Ground-state conditions on ⟨XX + YY⟩ for the spin-1/2 XY model in a field on a 1/4-depleted body-centred cubic lattice, J = (0.3, 0.5, 0.8, 1), h = 1.2

Spins 1/2 with Pauli matrices X, Y, Z sit on an infinite body-centred cubic lattice with 1/4 of its sites removed. Its 3D cell has six sites (A1, A2, B1, B2, C1, C2), and B1(1,0,0) is B1 shifted by (1,0,0) cells. Each cell's 18 bonds form four symmetry classes:
class 1, J₁ = 0.3: A1–B1, A1–B1(1,0,0), A1–B1(0,1,0), A1–B1(1,1,0), A2–B2, A2–B2(−1,0,0), A2–B2(0,−1,0), A2–B2(−1,−1,0) (making sheets)
class 2, J₂ = 0.5: A1–B2, A1–B2(−1,0,0), A2–B1, A2–B1(1,0,0) (making chains)
class 3, J₃ = 0.8: A1–C2, A1–C2(1,0,0), A2–C1, A2–C1(1,0,0) (making chains)
class 4, J₄ = 1: C1–C2(0,0,1), C1–C2(−1,0,1) (making chains)
H = Σ J (XᵢXⱼ + YᵢYⱼ) − h Σ Zᵢ counts each bond once, with h = 1.2. Bound t₃, the mean of ⟨XX + YY⟩ over the class-3 bonds, from both sides, for every periodic state that has the least energy per site, e.

Bounds and ranges are rounded outwards (lower ends down, upper ends up), and a tiny safety margin can shift even round values. Widths and percentages come from the printed numbers.

Let t₁, t₂, t₃, t₄ be the means of ⟨XX + YY⟩ over each class and m(A), m(B), m(C) those of ⟨Z⟩ over each letter's sites. Then e = 0.4 t₁ + (1/3)t₂ + (8/15)t₃ + (1/3)t₄ − 0.4 m(A) − 0.4 m(B) − 0.4 m(C). Averaged over spin rotations about z, a bond has ⟨XX⟩ = ⟨YY⟩ = t/2. A ground state is stationary, ⟨[H, O]⟩ = 0 for any local O. It is also stable, ⟨P†[H, P]⟩ ≥ 0, as no local operator P can lower its energy (Bratteli–Kishimoto–Robinson). Both conditions are linear in the state, so they survive averaging over symmetries.

Call A1 site 0 and its neighbours B1, B1(1,0,0), B1(0,1,0), B1(1,1,0), B2, B2(−1,0,0), C2, C2(1,0,0) sites 1 to 8. Then
  [H, X₀]/2i = −1.2 Y₀ − 0.3 Z₀Y₁ − 0.3 Z₀Y₂ − 0.3 Z₀Y₃ − 0.3 Z₀Y₄ − 0.5 Z₀Y₅ − 0.5 Z₀Y₆ − 0.8 Z₀Y₇ − 0.8 Z₀Y₈
  [H, Y₀]/2i = 1.2 X₀ + 0.3 Z₀X₁ + 0.3 Z₀X₂ + 0.3 Z₀X₃ + 0.3 Z₀X₄ + 0.5 Z₀X₅ + 0.5 Z₀X₆ + 0.8 Z₀X₇ + 0.8 Z₀X₈
For P = aX₀ + ibY₀, stability reads a²(1.2 m(A) − 0.6 t₁ − 0.5 t₂ − 0.8 t₃) + 2ab(−1.2) + b²(1.2 m(A) − 0.6 t₁ − 0.5 t₂ − 0.8 t₃) ≥ 0 for all real a and b. In particular a = ±b gives 2.4 m(A) − 1.2 t₁ − t₂ − 1.6 t₃ − 2.4 ≥ 0 and 2.4 m(A) − 1.2 t₁ − t₂ − 1.6 t₃ + 2.4 ≥ 0.

Any state bounds e from above. These repeat a unit along the given cell vectors, perhaps with commuting or disjoint gates on top, so that interval arithmetic can evaluate them on the infinite lattice.
optimized unit | repeated by | e ≤
twelve unentangled spins | (1,0,0) (1,−1,−2) (0,1,0) | −1.8358
twelve spins with 36 commuting gates exp(−iθSᶻSᶻ), one a bond, in local axes | (1,0,0) (1,−1,−2) (0,1,0) | −1.9071
one 12-site cluster | (1,0,0) (1,−1,−2) (0,1,0) | −1.8701
one 12-site cluster joined by two 4-site gates | (1,0,0) (1,−1,−2) (0,1,0) | −1.8993

The matrix ⟨P†Q⟩ over any list of operators is positive semidefinite in every state. A ground state averaged over symmetries keeps its energy, so entries can be equated under translations and 8 point operations, and many vanish or coincide by spin symmetries and time reversal. Optimizing over the remaining entries, or moments, is a semidefinite program, whose dual certificate is verified in interval arithmetic. Lists are centred on A1, B1 and C1, with 1 included, and reach is the sum of an operator's sites' distances from the centre, in bonds. This positivity uses X, Y, Z to reach 2 (78+90+57); H's own bond strings to reach 1 (16+12+8); other Pauli strings on bonds to reach 1 (56+42+28). Stability uses X, Y, Z to reach 1 (27+21+15); bond strings to reach 1 (72+54+36). The equations come from those short products O of two listed operators whose commutator needs no new moment. Each row minimizes and maximizes t₃, and also e where no trial energy is assumed.
row | constraints | moments | equations | t₃ | width, of the possible 4 | e | seconds for t₃
1 | positivity, and e at most the unentangled state's | 514 | 0 | −1.318 to −0.538 | 20% | ≥ −2.0177 | 0.6
2 | positivity, and e at most the best trial state's | 514 | 0 | −1.281 to −0.687 | 15% | ≥ −2.0177 | 0.7
3 | positivity and stationarity, with no trial state | 514 | 9 | −1.415 to 1.415 | 71% | −2.0176 to 2.0176 | 0.5
4 | row 3, and stability for P on one site | 514 | 9 | −1.403 to 0.509 | 48% | −2.0176 to −1.1999 | 0.7
5 | row 3, and stability for sums of one-site operators | 514 | 9 | −1.383 to 0.405 | 45% | −2.0176 to −1.1999 | 0.8
6 | row 5, with bond strings in those sums | 1152 | 50 | −1.338 to 0.349 | 42% | −2.0176 to −1.1999 | 3
7 | row 6 without stationarity | 1152 | 0 | −1.342 to 0.349 | 42% | −2.0177 to −1.1999 | 3
8 | row 6, and e at most the best trial state's | 1152 | 50 | −1.269 to −0.701 | 14% | ≥ −2.0176 | 3
9 | row 8 with longer lists | 2672 | 65 | −1.216 to −0.753 | 12% | ≥ −1.9871 | 22

Row 9 takes X, Y, Z to reach 3 (210+192+153); H's own bond strings to reach 3 (88+96+48) for positivity. The trial energy alone (row 2) leaves a window of 0.594, stability and stationarity alone (row 6) leave 1.687, and together (row 8) they leave 0.568. With no wavefunction at all, the conditions prove e ≤ −1.1999, which is weaker than even the unentangled state.

The rows' certificates aren't printed. Row 9 gives the best lower bound on e, and a trial state the best upper one. So −1.9871 ≤ e ≤ −1.9071, which is 0.0713 to 0.1513 below the unentangled state's −1.8358.
The result is −1.216 ≤ t₃ ≤ −0.753, from row 9. The unentangled state has −0.889, and the best trial state has −0.973. Row 8 also bounds other symmetry-averaged means:
mean | proved range
t₁ | −1.054 to −0.444
t₂ | −1.193 to −0.458
t₄ | −1.329 to −0.635
XX on A1–A2 (2 steps apart) | 0.034 to 0.637
XX on A1–A1(1,0,0) (2 steps apart) | 0.173 to 0.675
XX on A1–C1 (3 steps apart) | −0.664 to 0.129

At other fields, row 6 needs no trial state to give:
h | t₃ | e | width of e's range, relative to its lower end
0.45 | −1.389 to 0.457 | −1.8337 to −0.5211 | 72%
0.7 | −1.383 to 0.443 | −1.8777 to −0.7179 | 62%
0.95 | −1.368 to 0.412 | −1.9391 to −0.9503 | 51%
1.45 | −1.290 to 0.217 | −2.1134 to −1.4499 | 31%
1.7 | −1.225 to 0.021 | −2.2261 to −1.6999 | 24%
2.2 | −1.067 to 0.001 | −2.5008 to −2.1999 | 12%